Charge transfer with three strictly correlated electrons on 8 sites of a triangular lattice

A finite lattice model has three electrons, at most one per site. Along two unit vectors at 60°, the sites are A (0,0), B (1,0), C (2,0), D (3,0), E (0,1), F (1,1), G (2,1), H (3,1):

  A B C D
   E F G H

The gate-screened pair energy 120(1/r − 1/√(r² + 36)) is rounded to w = 100, 50, 41, 27, 22, 16 at squared distances r² = 1, 3, 4, 7, 9, 13. For 0 ≤ x ≤ 0.7 the mean occupations are ρ = A x, B 0.1 + x, C 0.4, D 0.7 − x, E 0.2, F 0.9 − x, G 0.4, H 0.3. A plan is a mixture of configurations (lists of occupied sites) with these means, and V(x) is the least mean repulsion of any plan.

The pair energies are
    B   C   D   E   F   G   H
A 100  41  22 100  50  27  16
B     100  41 100 100  50  27
C         100  50 100 100  50
D              27  50 100 100
E                 100  41  22
F                     100  41
G                         100

Lower bounds. For a potential u on the sites, let c be the least of repulsion minus summed u over the 56 configurations. Averaging over a plan gives V(x) ≥ c + Σ u_i ρ_i(x), a line of slope u_A + u_B − u_D − u_F. Each u below is optimal at the stated x, and a configuration that attains c is in brackets.
1. At x = 0, u = (0, 69, 128, 105, 55, 137, 128, 46) has c = 122 − 242 = −120 (ADF) and Σuρ = 330.9 − 173x, so V ≥ 210.9 − 173x.
2. At x = 0.7, u = (64, 139, 98, 19, 70, 89, 34, 0) has c = 241 − 301 = −60 (ABC) and Σuρ = 174.1 + 95x, so V ≥ 114.1 + 95x.
3. Lines 1 and 2 cross at x ≈ 0.36, where u = (0, 69, 69, 23, 23, 69, 69, 0) has c = 168 − 138 = 30 (ACG) and Σuρ = 144.9 − 23x, so V ≥ 174.9 − 23x.
4. Lines 1 and 3 cross at x = 0.24, where u = (0, 69, 92, 69, 46, 124, 124, 46) has c = 122 − 193 = −71 (ADF) and Σuρ = 276.2 − 124x, so V ≥ 205.2 − 124x.
5. Lines 2 and 3 cross at x ≈ 0.52, where u = (32, 102, 93, 23, 46, 84, 61, 0) has c = 177 − 195 = −18 (ABG) and Σuρ = 172.7 + 27x, so V ≥ 154.7 + 27x.
6. Lines 1 and 4 cross at x ≈ 0.12, where u = (0, 69, 96, 73, 46, 128, 128, 46) has c = 122 − 201 = −79 (ADF) and Σuρ = 285.8 − 132x, so V ≥ 206.8 − 132x.
7. Lines 3 and 4 cross at x = 0.3, where u = (0, 69, 92, 46, 23, 92, 92, 23) has c = 168 − 184 = −16 (ACG) and Σuρ = 207 − 69x, so V ≥ 191 − 69x.
8. Lines 3 and 5 cross at x ≈ 0.40, where u = (31, 100, 92, 23, 46, 84, 61, 0) has c = 191 − 207 = −16 (ACF) and Σuρ = 172.1 + 24x, so V ≥ 156.1 + 24x.
9. Lines 2 and 5 cross at x ≈ 0.60, where u = (47, 117, 93, 23, 61, 84, 46, 0) has c = 177 − 210 = −33 (ABG) and Σuρ = 171.2 + 57x, so V ≥ 138.2 + 57x.
10. Lines 4 and 7 cross at x ≈ 0.26, where u = (0, 69, 92, 46, 23, 101, 101, 23) has c = 168 − 193 = −25 (ACG) and Σuρ = 218.7 − 78x, so V ≥ 193.7 − 78x.
11. Lines 5 and 8 cross at x ≈ 0.47, where u = (32, 101, 92, 23, 46, 84, 61, 0) has c = 177 − 194 = −17 (ABG) and Σuρ = 172.2 + 26x, so V ≥ 155.2 + 26x.
12. Lines 2 and 9 cross at x ≈ 0.63, where u = (51, 121, 93, 19, 65, 84, 42, 0) has c = 177 − 214 = −37 (ABG) and Σuρ = 168 + 69x, so V ≥ 131 + 69x.

Upper bounds. At both ends, and wherever the highest line changes, a plan attains it:
x = 0: 0.3 CFH + 0.3 DFG + 0.1 BDF + 0.1 CDF + 0.1 DEF + 0.1 DEG costs 0.3·191 + 0.3·250 + 0.1·191 + 0.1·250 + 0.1·177 + 0.1·168 = 210.9.
Lines 1 and 6, x = 4.1/41 = 0.1: 0.3 CFH + 0.2 BDF + 0.2 DFG + 0.1 ADF + 0.1 CEG + 0.1 DEG costs 0.3·191 + 0.2·191 + 0.2·250 + 0.1·122 + 0.1·191 + 0.1·168 = 193.6.
Lines 6 and 4, x = 1.6/8 = 0.2: 0.3 CFH + 0.2 BDF + 0.1 ADF + 0.1 AFG + 0.1 BDG + 0.1 CEG + 0.1 DEG costs 0.3·191 + 0.2·191 + 0.1·122 + 0.1·177 + 0.1·191 + 0.1·191 + 0.1·168 = 180.4.
Lines 4 and 10, x = 11.5/46 = 0.25: 0.2 ADF + 0.2 CEG + 0.2 CFH + 0.15 BDG + 0.1 BDF + 0.1 BFH + 0.05 AFG costs 0.2·122 + 0.2·191 + 0.2·191 + 0.15·191 + 0.1·191 + 0.1·168 + 0.05·177 = 174.2.
Lines 10 and 7, x = 2.7/9 = 0.3: 0.2 ADF + 0.2 BFH + 0.2 CEG + 0.1 ACG + 0.1 BDF + 0.1 BDG + 0.1 CFH costs 0.2·122 + 0.2·168 + 0.2·191 + 0.1·168 + 0.1·191 + 0.1·191 + 0.1·191 = 170.3.
Lines 7 and 3, x = 16.1/46 = 0.35: 0.25 BFH + 0.2 ACG + 0.15 ADF + 0.15 BDF + 0.15 CEG + 0.05 BDG + 0.05 CEH costs 0.25·168 + 0.2·168 + 0.15·122 + 0.15·191 + 0.15·191 + 0.05·191 + 0.05·122 = 166.85.
Lines 3 and 8, x = 18.8/47 = 0.4: 0.3 ACG + 0.2 BDF + 0.2 BFH + 0.1 ADF + 0.1 BEG + 0.1 CEH costs 0.3·168 + 0.2·191 + 0.2·168 + 0.1·122 + 0.1·191 + 0.1·122 = 165.7.
Lines 8 and 11, x = 0.9/2 = 0.45: 0.2 ACG + 0.2 BDF + 0.2 BEG + 0.15 ACH + 0.15 BFH + 0.05 ACF + 0.05 ADF costs 0.2·168 + 0.2·191 + 0.2·191 + 0.15·107 + 0.15·168 + 0.05·191 + 0.05·122 = 166.9.
Lines 11 and 5, x = 0.5: 0.2 ACH + 0.2 BDF + 0.2 BEG + 0.1 ABG + 0.1 ACF + 0.1 ACG + 0.1 BFH costs 0.2·107 + 0.2·191 + 0.2·191 + 0.1·177 + 0.1·191 + 0.1·168 + 0.1·168 = 168.2.
Lines 5 and 9, x = 16.5/30 = 0.55: 0.2 ABG + 0.2 ACH + 0.2 BEG + 0.15 ACF + 0.15 BDF + 0.05 BCH + 0.05 BFH costs 0.2·177 + 0.2·107 + 0.2·191 + 0.15·191 + 0.15·191 + 0.05·177 + 0.05·168 = 169.55.
Lines 9 and 12, x = 7.2/12 = 0.6: 0.3 ABG + 0.2 ACF + 0.1 ACH + 0.1 BCH + 0.1 BDE + 0.1 BEG + 0.1 BFH costs 0.3·177 + 0.2·191 + 0.1·107 + 0.1·177 + 0.1·168 + 0.1·191 + 0.1·168 = 172.4.
Lines 12 and 2, x = 16.9/26 = 0.65: 0.4 ABG + 0.25 ACF + 0.15 BCH + 0.15 BEH + 0.05 BDE costs 0.4·177 + 0.25·191 + 0.15·177 + 0.15·149 + 0.05·168 = 175.85.
x = 0.7: 0.4 ABG + 0.2 ACF + 0.2 BEH + 0.1 ABC + 0.1 BCH costs 0.4·177 + 0.2·191 + 0.2·149 + 0.1·241 + 0.1·177 = 180.6.
Mixing neighbouring plans attains it in between, so V is exact throughout. Its greatest sag below its end-to-end chord is 28.9, and relative to that the largest gap was 63% with 2 lines, 21% with 3, 19% with 4, 8.0% with 5 or 6, 4.9% with 7 or 8 and 1.4% with 9 to 11.

At a kink two potentials are optimal, so their difference stops a combination of counts n from fluctuating:
x | slope | in every optimal plan
0.1 | −173 → −132 | 32n(CD) + 9n(EF) = 41
0.2 | −132 → −124 | n(ABEH) = 1
0.25 | −124 → −78 | n(ABC) = 1
0.3 | −78 → −69 | n(FG) = 1
0.35 | −69 → −23 | n(ABE) = 1
0.4 | −23 → 24 | 31n(AB) + 23n(CE) + 15n(F) − 8n(G) = 46, and also n(DGH) = 1
0.45 | 24 → 26 | n(AB) = 1
0.5 | 26 → 27 | n(BC) = 1
0.55 | 27 → 57 | n(ABE) − n(G) = 1
0.6 | 57 → 69 | n(ABE) − n(DG) = 1
0.65 | 69 → 95 | 13n(B) + 8n(A) − 5n(DH) − 13n(G) = 8
For any bias b between −23 and 24, V(x) − bx is least at x = 0.4.